Pairing of 8 active electrons in levels of a ring: quasi-spin bounds

Above one frozen level, the model keeps five levels (m=±1, m=±2, m=±3, m=±4, m=±5) at ε = 0, 3, 8, 15, 24 (in model units), with room for Ω = 2, 2, 2, 2, 2 time-reversed pairs. All 8 electrons are paired (seniority 0). With p_j pairs in level j, and S₊ = Σ S_j₊ creating a pair in any state,
H = 6 p₂ + 16 p₃ + 30 p₄ + 48 p₅ − G S₊S₋, G = 6.
Bound the lowest energy E in this sector.

Bounds are rounded outwards (lower ones down, upper ones up), and the terms that go into them to the safe side. Gaps come from the printed numbers, unless stated otherwise.

The levels are quasi-spins 1, 1, 1, 1, 1, with S_j₊S_j₋ = p_j(Ω_j − p_j + 1). The Fermi sea p = (2, 2, 0, 0, 0) gives E ≤ 12 − 6·(2·1 + 2·1) = −12. The total quasi-spin is ≤ 5, so its Casimir gives S₊S₋ ≤ 4·7 = 28 and E ≥ 12 − 6·28 = −156. The state φ that attains 28 fills each level to 2/5, and has energy (2/5)·200 − 168 ≤ −88.0.

Cauchy–Schwarz. With weights w = 0.22, 0.23, 0.23, 0.18, 0.14 of sum 1, S₊S₋ ≤ Σ S_j₊S_j₋/w_j, so H ≥ Σ f_j(p_j) with convex f_j:
f₁ = −(6/0.22) p(3 − p), increments −54.5, 0
f₂ = 6 p − (6/0.23) p(3 − p), increments −46.2, 6.0
f₃ = 16 p − (6/0.23) p(3 − p), increments −36.2, 16.0
f₄ = 30 p − (6/0.18) p(3 − p), increments −36.7, 30.0
f₅ = 48 p − (6/0.14) p(3 − p), increments −37.7, 48.0
The 4 smallest increments end at −36.7 (next: −36.2) and give p = (1, 1, 0, 1, 1), so E ≥ −54.55 − 46.18 + 0 − 36.67 − 37.72 ≥ −175.2.

Pair vibrations (RPA). Close the lowest two levels, with four pairs and energy 12. Let b = S_j₋/√Ω_j above and S_j₊/√Ω_j below. Then b†b is at most the number of excitations and [b, b†] ≤ 1, so Bogoliubov's sum of squares for true bosons, if stable, still bounds H from below. Give the bosons the coupling 0.86, and bound the other 5.14 of G by the Casimir. The modes solve
2/z + 2/(z − 6) + 2/(16 − z) + 2/(30 − z) + 2/(48 − z) = 1/0.86.
At z = 10.34 the left side is at most 0.19343 + 0.46083 + 0.35336 + 0.10173 + 0.05311 < 1/0.86, so this chemical potential is stable, and the roots below that are ≤ 1.48 and 10.34. Their shifts from the closed levels give the zero-point energy, so E ≥ 12 − (1.48 − 0) − (10.34 − 6) − 5.14·28 ≥ −137.8.

Two-level pieces. Write H as a sum of four pieces, each with one step of the spectrum and a share of G, so that E is at least the sum of their minima. With q pairs above level k, a piece is tridiagonal in q, for two quasi-spins that Perron–Frobenius makes maximal.
k | piece | quasi-spins | q | lowest ≥
1 | 6 q − 0.78 S₊S₋ | 1, 4 | 2 to 4 | −4.68
2 | 10 q − 1.62 S₊S₋ | 2, 3 | 0 to 4 | −25.43
3 | 14 q − 1.98 S₊S₋ | 3, 2 | 0 to 4 | −39.05
4 | 18 q − 1.62 S₊S₋ | 4, 1 | 0 to 2 | −37.40
Piece 1 has diagonal (−0.48, 2.4, 8.4) and off-diagonal −0.78·(6, √40). Shifted by 4.68, its pivots are 4.20, 1.87, 0.032 > 0.
Piece 2 has diagonal (−6.48, −9.44, −5.92, 4.08, 20.56) and off-diagonal −1.62·(√24, √60, √72, √48). Shifted by 25.43, its pivots are 19.0, 12.7, 7.08, 2.81, 1.2 > 0.
Piece 4 has diagonal (−32.4, −14.4, 10.08) and off-diagonal −1.62·(√40, 6). Shifted by 37.40, its pivots are 5.00, 2.00, 0.35 > 0.
Summing all four, E ≥ −106.6.

Barta. No off-diagonal element of H is positive, so E is at least the least local energy Hψ/ψ of any ψ > 0. With the amplitude Π x_j^p_j on each placement of the 4 pairs, Hψ/ψ = Σ 2ε_j p_j − G[4 + (Σ p_j/x_j)(Σ (Ω_j − p_j) x_j)]. For x = 1, 0.894, 0.731, 0.603, 0.478, the five lowest of the 45 fillings p and the highest are
(0, 0, 2, 2, 0): 92 − 6·(4 + 6.0528·4.744) ≥ −104.29
(0, 0, 0, 2, 2): 156 − 6·(4 + 7.5009·5.25) ≥ −104.28
(2, 0, 2, 0, 0): 32 − 6·(4 + 4.736·3.95) ≥ −104.25
(0, 2, 2, 0, 0): 44 − 6·(4 + 4.97312·4.162) ≥ −104.19
(1, 1, 2, 0, 0): 38 − 6·(4 + 4.8546·4.056) ≥ −104.15
(2, 0, 0, 0, 2): 96 − 6·(4 + 6.18411·4.456) ≥ −93.34
So E ≥ −104.29.

The projected BCS state (S₁₊ + 0.9 S₂₊ + 0.75 S₃₊ + 0.59 S₄₊ + 0.46 S₅₊)⁴|0⟩/4! has a squared norm of about 20.9, the t⁴ coefficient of (1 + t)² (1 + 0.81 t)² (1 + 0.5625 t)² (1 + 0.3481 t)² (1 + 0.2116 t)². It has ⟨p⟩ ≈ 1.15, 1.04, 0.832, 0.589, 0.391 and, from unrounded values, Σ 2ε_j⟨p_j⟩ ≤ 55.9425 and ⟨S₊S₋⟩ ≥ 26.08217, so E ≤ 55.9425 − 6·26.08217 ≤ −100.550. Barta's least and greatest local energies Hψ/ψ for a converged ψ > 0 (45 components, 20 ms) give −100.571 ≤ E ≤ −100.570, with ⟨p⟩ ≈ 1.15, 1.03, 0.835, 0.593, 0.384. That upper bound is a gain of 88.57 on the sea, of which this projected state misses 0.023%.

The column G = 6 gives the gap from each lower bound above to −100.570, as a share of that gain. The other two use their own gains, and retuned, unrounded bounds.
method | G = 1.5 | G = 6 | G = 24 | time
Casimir | 570% | 63% | 13% | <1 ms
Cauchy–Schwarz | 220% | 84% | 57% | 20 ms
bosons | 230% | 42% | 9.1% | 0.1 s
two-level pieces | 108% | 6.8% | 0.34% | 60 ms
Barta | 70% | 4.2% | 0.24% | 30 ms